Branching on symmetry in a 2-RDM bound: 8 electrons in 6 orbitals of V(NH₂)N⁺ with its V–N2 bond stretched to 2.05 Å

V(NH₂)N⁺, linear at the metal, with its V–N2 bond stretched from 1.84 to 2.05 Å. Bond lengths in Å: N2–H4 1.02; V–N5 1.56. We keep 8 electrons in 6 localized RHF/def2-SVP orbitals, and freeze the other 30. Filled in the mean field: 1 = σ(N2–H4), 2 = sp(N2), 3 = π(V–N5), 4 = p(N2). Empty: 5 = π*(N2–V–N5), 6 = σ*(N2–H4).

H = Σ h_pq E_pq + ½ Σ (pq|rs)(E_pq E_rs − δ_qr E_ps), where E_pq = a_p†a_q + b_p†b_q, and a and b annihilate up and down electrons. Our bounds are for this finite model, defined by these rounded integrals, with h_pq = h_qp, (pq|rs) = (qp|rs) = (rs|pq) and all others zero. Repulsion integrals under 3 were replaced by their mean field. All energies are in millihartree.
h11 = −3908, h22 = −3853, h33 = −2396, h44 = −3366, h55 = −2576, h66 = −2808, h12 = −221, h16 = −506, h26 = −1, h34 = 87, h35 = −239, h45 = −348
(11|11) = 764, (11|22) = 480, (11|33) = 156, (11|44) = 482, (11|55) = 251, (11|66) = 676, (22|22) = 686, (22|33) = 211, (22|44) = 520, (22|55) = 327, (22|66) = 457, (33|33) = 525, (33|44) = 204, (33|55) = 451, (33|66) = 150, (44|44) = 506, (44|55) = 310, (44|66) = 445, (55|55) = 504, (55|66) = 238, (66|66) = 667
(12|12) = 26, (14|14) = 37, (15|15) = 8, (16|16) = 164, (24|24) = 64, (25|25) = 8, (26|26) = 28, (34|34) = 11, (35|35) = 141, (45|45) = 78, (46|46) = 18, (56|56) = 5
(11|12) = 21, (11|16) = 54, (11|26) = 34, (11|34) = −3, (11|35) = 38, (11|45) = 118, (22|12) = 27, (22|16) = 123, (22|26) = −18, (22|34) = −18, (22|35) = 64, (22|45) = 87, (33|16) = 14, (33|26) = −5, (33|34) = 3, (33|35) = −61, (33|45) = −82, (44|12) = 19, (44|16) = 108, (44|26) = −5, (44|34) = −11, (44|35) = 54, (44|45) = 97, (55|12) = 6, (55|16) = 43, (55|26) = −8, (55|34) = −26, (55|35) = 49, (55|45) = −66, (66|12) = 9, (66|16) = 9, (66|26) = 28, (66|34) = −3, (66|35) = 35, (66|45) = 106
(12|16) = 17, (12|26) = 19, (12|45) = 6, (14|15) = 17, (14|24) = 24, (14|25) = 8, (14|46) = 21, (14|56) = 11, (15|24) = 12, (15|25) = 4, (15|46) = 10, (15|56) = 5, (16|26) = −13, (16|35) = 8, (16|45) = 40, (24|25) = 16, (24|46) = 11, (24|56) = 7, (25|46) = 5, (26|35) = −3, (34|35) = −38, (34|45) = 11, (35|45) = −12, (46|56) = 9

We want a narrow window on the energy E of the lowest singlet. Does symmetry help more than further positivity conditions? The variational 2-RDM (two-electron reduced density matrix) lower bound, or bootstrap, is a semidefinite program. Its unknowns are the one- and two-body moments (expectation values), and it minimizes ⟨H⟩ under conditions that the true state meets. The moments that it finds, the minimizer, need not be those of any state. They can be taken real, and averaged over spin rotations and the changes of orbitals' signs that leave H unchanged. We start with the sum rules ⟨N⟩ = 8, ⟨E_pq N⟩ = 8⟨E_pq⟩ and ⟨S²⟩ = 0, and with ⟨O†O⟩ ≥ 0 for every O that removes two electrons (the P condition), adds two (Q) or moves one (G). Our plan from the start is to branch on a symmetry. In the first step we compare that with some cheap conditions, and then we set a target for the gap. At each later step we try further conditions, going on to larger ones, up to a limit, if none gains much. We shortlist them by their results, and from that list keep the cheapest that meets the target, or else the cheapest that gains at least nine tenths as much as the best.

For orbital 1, say, n1 = E11, m1 = 2 − n1, S1 is its spin, and z1, s1 and d1 project on zero, single and double occupation. A configuration lists the number of electrons in each orbital. The upper bound comes from a trial state, here the lowest singlet eigenvector, at −16683.870. Its main configurations, with their weights rounded down, are 222200 93.8%, 220220 3.4%, 222020 0.98%, 022202 0.71%, 122111 0.24%, 221210 0.24%. Numbers are computed in floating point unless they are called proved. Proved bounds are rounded outwards. Unproved energies and gains can be off by 1 in their last digit, as we round them so that they add up. Working uses the printed numbers, an expectation value given without working uses the unrounded moments, and a 0 may be a small number rounded.

Step 1. P, Q and G give −16685.544, which leaves a gap of 1.674. We show a few of the moments, rounded, in units of 10⁻⁴. We mostly pick ones that differ a lot from the trial state's, or that a test below depends on.
moment | meaning | trial state | minimizer
m4 | holes in p(N2) | 256 | 313
m3n6 | holes in π(V–N5) times electrons in σ*(N2–H4) | 17 | 95
m4n6 | holes in p(N2) times electrons in σ*(N2–H4) | 37 | 146
n5n6 | electrons in π*(N2–V–N5) times electrons in σ*(N2–H4) | 49 | 213
S5·S6 | spin correlation of π*(N2–V–N5) and σ*(N2–H4) | −10 | −29
E54 | an electron from p(N2) to π*(N2–V–N5) | −506 | −552
E54² | a pair from p(N2) to π*(N2–V–N5) | −1936 | −2064
Against the trial state, the minimizer changes the terms of H that move no electrons by +3.25. Among the others, it saves most on moving an electron from p(N2) to π*(N2–V–N5) (−1.49), then a pair from p(N2) to π*(N2–V–N5) (−1.00), then two electrons from σ(N2–H4) and p(N2) to π*(N2–V–N5) and σ*(N2–H4) (−0.84).
With K = n5 + n6 electrons excited, ⟨K(K − 1)⟩/⟨K⟩ would be 1 for double excitations alone. It is 1.00 in the trial state and 1.20 in the minimizer, whose excitations come in larger bunches.

To find the numbered tests, we scan thousands of simple inequalities at the minimizer, and pick a few that it breaks, favouring short ones with a large estimated gain.

(1) An odd number of electrons in σ(N2–H4), sp(N2), π*(N2–V–N5) and σ*(N2–H4) leaves a net spin. With Y = m1 + m2 + n5 − n6 − 1 and T = S1 + S2 + S5 + S6, Y + 2Tz is odd, so its square is at least 1, and averaging over rotations gives 3Y² + 4T² ≥ 3.
⟨Y²⟩ = ⟨1 − m1 − m2 − n5 + 3 n6 + 2 z1 + 2 z2 + 2 d5 + 2 d6 + 2 m1m2 + 2 m1n5 − 2 m1n6 + 2 m2n5 − 2 m2n6 − 2 n5n6⟩ = 10000 − 193 − 14 − 1047 + 3(227) + 2(79) + 2(3) + 2(459) + 2(94) + 2(7) + 2(122) − 2(363) + 2(11) − 2(23) − 2(213) = 9779
⟨T²⟩ = ⟨¾ s1 + ¾ s2 + ¾ s5 + ¾ s6 + 2 S1·S2 + 2 S1·S5 + 2 S1·S6 + 2 S2·S5 + 2 S2·S6 + 2 S5·S6⟩ = ¾(36) + ¾(8) + ¾(129) + ¾(39) + 2(−3) + 2(−2) + 2(−17) + 2(−2) + 2(−1) + 2(−29) = 51
⟨3Y² + 4T² − 3⟩ = 3(9779) + 4(51) − 30000 = −459, which is impossible. The trial state gives 26.8.

Erdahl's T2 condition is ⟨O†O + OO†⟩ ≥ 0 for any sum O of products of a creator followed by two annihilators. The three-body terms cancel. Three sets in braces give the orbitals for each of O's three factors. Doublet or quartet limits O to that spin. We can ask that a few orbitals have a positive reduced density matrix, with only the electron numbers and spins that the other orbitals can complete. Its higher moments are new unknowns, shared with any other condition on those orbitals.
A condition's cost is its number of Lagrange multipliers: one for an equation or inequality, and r(r + 1)/2 for each spin block with r rows, which makes 2034 for P, Q and G. Its least eigenvalue is that of its matrix at the current minimizer, in the moments' units, with a row for each distinct product of operators. Its gain is the rise in the bound when we add it and solve again. A density matrix has a row for each allowed state. Higher moments are chosen to make the least eigenvalue as large as possible, even where kept conditions share them.
To search for good orbitals for a type of condition, we estimate the gains of many choices, solve with up to three of the most promising, and list the best. Other candidates may just take the orbitals of a numbered test. In all we solve with 10 conditions, and list 4.
condition | cost | least eigenvalue | gain
(1) alone | 1 | – | 0.559
density matrix of {3,4,5} | 91 | −2.8 | 0.596
quartet T2 on {1,3,4}†{3,5,6}{4,5,6} | 171 | −12 | 0.655
T2 on {5,6}†{6}{1,2,4,5} | 172 | −22 | 0.713

Now consider symmetry. Every term of H changes the number of electrons in {1,2,6} by an even amount, so an eigenstate can be taken to have a definite parity there, which is that of the number of singly occupied orbitals.
{1,2,6} is even in the trial state, which requires four inequalities. The minimizer does worst on s1 + s2 − s6 ≥ 0, with ⟨s1 + s2 − s6⟩ = 36 + 8 − 39 = 5, which passes this test.

We can add the density matrix of such a set with both parities, or branch: solve once with only its even states and once with only its odd ones, and take the lower of the two bounds.
orbitals | both parities | even | odd | gain
{1,2,6} | −16685.511 | −16685.222 | −16381.384 | 0.322
As planned, we branch on {1,2,6}, which gains less than the best of the conditions above, even though we put a low cap on their cost. The density matrix with both parities already gives 0.033 of that gain. Adding all of T1 instead, as defined below, would gain 1.135 at a cost of 2695. The odd branch is already above the trial state, so only the even one needs more work, and its gap is 1.352. We set a target of 0.3. From now on, a density matrix keeps only the states that can occur in that branch.

Step 2.
moment | meaning | trial state | minimizer
z4 | p(N2) empty | 101 | 118
m4n6 | holes in p(N2) times electrons in σ*(N2–H4) | 37 | 129
n5n6 | electrons in π*(N2–V–N5) times electrons in σ*(N2–H4) | 49 | 182
S4·S6 | spin correlation of p(N2) and σ*(N2–H4) | 5 | 16
E54 | an electron from p(N2) to π*(N2–V–N5) | −506 | −530
⟨K(K − 1)⟩/⟨K⟩ is 1.17, against 1.00 in the trial state.

(2) An odd number of electrons in π*(N2–V–N5) leaves a net spin. With Y = n5 − 1 and T = 2 S3 + 2 S4 + S5, Y + 2Tz is odd, so 3Y² + 4T² ≥ 3.
⟨Y²⟩ = ⟨1 − n5 + 2 d5⟩ = 10000 − 1021 + 2(451) = 9881
⟨T²⟩ = ⟨3 s3 + 3 s4 + ¾ s5 + 8 S3·S4 + 4 S3·S5 + 4 S4·S5⟩ = 3(37) + 3(54) + ¾(119) + 8(−10) + 4(−20) + 4(−40) ≈ 42
⟨3Y² + 4T² − 3⟩ = 3(9881) + 4(42) − 30000 = −189, which is impossible. The trial state gives 68. Mixing in 189/257 ≈ 74% of the trial state would repair it, so alone it can close at most that much of the gap.

(3) The spin of p(N2) can couple to σ*(N2–H4) only while that holds one electron, and S4·S6 is −¾ in a singlet and ¼ in a triplet. So S4·S6 ≤ ¼ s6.
⟨¼ s6 − S4·S6⟩ = ¼(34) − 16 = −7.5, which is impossible. The trial state gives 2.3. So alone it can close at most 7.5/9.8 ≈ 77% of the gap.

T1 is like T2, but for products of three annihilators. T2′ extends T2 by letting each of its two squares add its own single annihilators, on any of the same orbitals, to O. Braces limit O to some orbitals. A triangle inequality says that the probabilities of an occupation pattern on three spin orbitals and of its opposite have a nonnegative sum.
We solve with 21 conditions, and list 11.
condition | cost | least eigenvalue | gain
(2) alone | 1 | – | 0.215
(3) alone | 1 | – | 0.058
(3) for every choice of orbitals | 30 | – | 0.058
T1 on {3,4,5} | 37 | −24 | 0.283
T2 on {4,5} | 39 | −4.6 | 0.047
density matrix of {3,4,5} | 49 | −7.8 | 0.386
T2′ on {4,5} | 81 | −4.6 | 0.047
T2 on {5,6}†{6}{1,2,4,5} | 172 | −19 | 0.543
T2′ on {4,5}†{1,4}{1,4,6} | 321 | −19 | 0.330
T2 on {3,4,5}†{1,6}{1,4,6} | 345 | −18 | 0.461
all triangle inequalities | 440 | −11 | 0.146
We keep T2 on {5,6}†{6}{1,2,4,5}, and the gap falls to 0.809.

Step 3.
moment | meaning | trial state | minimizer
m1n5 | holes in σ(N2–H4) times electrons in π*(N2–V–N5) | 47 | 111
n5n6 | electrons in π*(N2–V–N5) times electrons in σ*(N2–H4) | 49 | 136
E54 | an electron from p(N2) to π*(N2–V–N5) | −506 | −527
E41² | a pair from σ(N2–H4) to p(N2) | 23 | 69
E64² | a pair from p(N2) to σ*(N2–H4) | −202 | −435

(4) This tests the amplitude for moving two electrons from σ(N2–H4) and p(N2) to π*(N2–V–N5) and σ*(N2–H4) with the T2 operators u = E41a6, v = E51a6, w = E14a6 and x = E51a1, writing (u,v) for ⟨u†v + vu†⟩.
(u,u) = ⟨m1 − ½ m1m4 − ½ m1n6 + ½ m4n6 − 2 S1·S4⟩ = 187 − ½(53) − ½(349) + ½(77) − 2(−6) = 36.5
(v,v) = ⟨n6 + ½ m1n5 − ½ m1n6 − ½ n5n6 − 2 S1·S5⟩ = 209 + ½(111) − ½(349) − ½(136) − 2(8) = 6
(w,w) = ⟨m4 − ½ m1m4 + ½ m1n6 − ½ m4n6 − 2 S1·S4⟩ = 264 − ½(53) + ½(349) − ½(77) − 2(−6) = 385.5
(x,x) = ⟨1 − m1 − ½ n5 + z1 + ½ m1n5⟩ = 10000 − 187 − ½(1002) + 79 + ½(111) = 9446.5
(u,v) = ⟨−½ E54n6 + E51E14⟩ = −½(6) + 14 = 11
(u,w) = ⟨E41²⟩ = 69
(u,x) = ⟨−½ E51E64 − ½ E61E54⟩ = −½(96) − ½(−921) = 412.5
(v,w) = ⟨E41E51⟩ = −10
(v,x) = ⟨½ E61 − ½ E61m1 − ½ E61n5 − ½ E51E65⟩ = ½(−17) − ½(3) − ½(−14) − ½(21) = −13.5
(w,x) = 0
For O = 20u − 20v − 4w − x, (O,O) = 400(36.5) + 400(6) + 16(385.5) + 9446.5 − 800(11) − 160(69) − 40(412.5) + 160(−10) + 40(−13.5) + 8(0) = −5865.5, which is impossible. The trial state gives 14713. So alone it can close at most 5865.5/20578.5 ≈ 29% of the gap.

We solve with 25 conditions, and list 11.
condition | cost | least eigenvalue | gain
(4) alone | 1 | – | 0.007
(4) with any coefficients | 10 | −8.1 | 0.008
T2 on {4,5} | 39 | −1.1 | 0.005
density matrix of {1,4,6} | 80 | −0.73 | 0.113
T2′ on {4,5} | 81 | −1.1 | 0.005
T1 on {1,3,4,5} | 220 | −6.9 | 0.127
T2′ on {1,4}†{1,4}{5,6} | 336 | −9.3 | 0.102
density matrix of {1,4,5,6} | 364 | −1.5 | 0.436
all triangle inequalities | 440 | 0.02 | 0.000
T2′ on {1,4}†{5,6}{1,3,4} | 673 | −12 | 0.157
T1 on {1,3,4,5,6} | 875 | −14 | 0.202
The last addition has cut the gain of all triangle inequalities from 0.146 to 0.000. We keep the density matrix of {1,4,5,6}, and the gap falls to 0.373.

Step 4.
moment | meaning | trial state | minimizer
n6 | electrons in σ*(N2–H4) | 196 | 203
m3n6 | holes in π(V–N5) times electrons in σ*(N2–H4) | 17 | 25
n5n6 | electrons in π*(N2–V–N5) times electrons in σ*(N2–H4) | 49 | 67
E62² | a pair from sp(N2) to σ*(N2–H4) | −277 | −336
E61E54 | electrons from σ(N2–H4) to σ*(N2–H4) and from p(N2) to π*(N2–V–N5) | −886 | −914
Against the trial state, the minimizer changes the terms of H that move no electrons by +0.68. Among the others, it saves most on moving two electrons from σ(N2–H4) and p(N2) to π*(N2–V–N5) and σ*(N2–H4) (−0.19), then a pair from sp(N2) to σ*(N2–H4) (−0.16), then a pair from σ(N2–H4) to σ*(N2–H4) (−0.16).

We solve with 24 conditions, and list 10.
condition | cost | least eigenvalue | gain
T2 on {1,2} | 39 | 0.87 | 0.000
T2′ on {1,2} | 81 | 0.33 | 0.000
density matrix of {3,4,5,6} | 159 | −0.58 | 0.166
T2 on {3,4,5}†{1,6}{3,4} | 378 | −1.7 | 0.022
all triangle inequalities | 440 | 0.60 | 0.000
T2′ on {3,4,5} | 606 | −0.26 | 0.003
T2′ on {3,4,5}†{1,6}{3,4} | 673 | −1.7 | 0.023
T1 on {1,3,4,5,6} | 875 | −2.0 | 0.053
T1 on {1,2,3,4,5} | 875 | −2.3 | 0.064
T2′ on {3,4,5}†{1,3,4}{3,4,6} | 1549 | −1.7 | 0.023
We keep the density matrix of {3,4,5,6}, and the gap falls to 0.207.

That meets the target. Without branching, the same additions and the density matrix of {1,2,6} with both parities would leave 0.241. For comparison, the even branch would leave 0.525 with all of T1 at a cost of 2695, or 0.034 with all of T2′ at a cost of 30201.

For the conditions that we kept, the Lagrange multipliers write H as a constant plus terms with nonnegative expectation values (a sum-of-squares certificate, too long to print). Rounding them and the trial state, checking in exact arithmetic and rounding the result outwards proves that the odd branch is at least −16381.384, and that −16684.078 ≤ E ≤ −16683.869.
Evaluating the certificate in the trial state shows where the remaining gap is, rounded so as to add up: 0.048 in Q, 0.123 in G, 0.008 in the density matrix of {1,2,6}, 0.018 in the density matrix of {1,4,5,6} and 0.010 in the density matrix of {3,4,5,6}. The other conditions have under 0.001 each.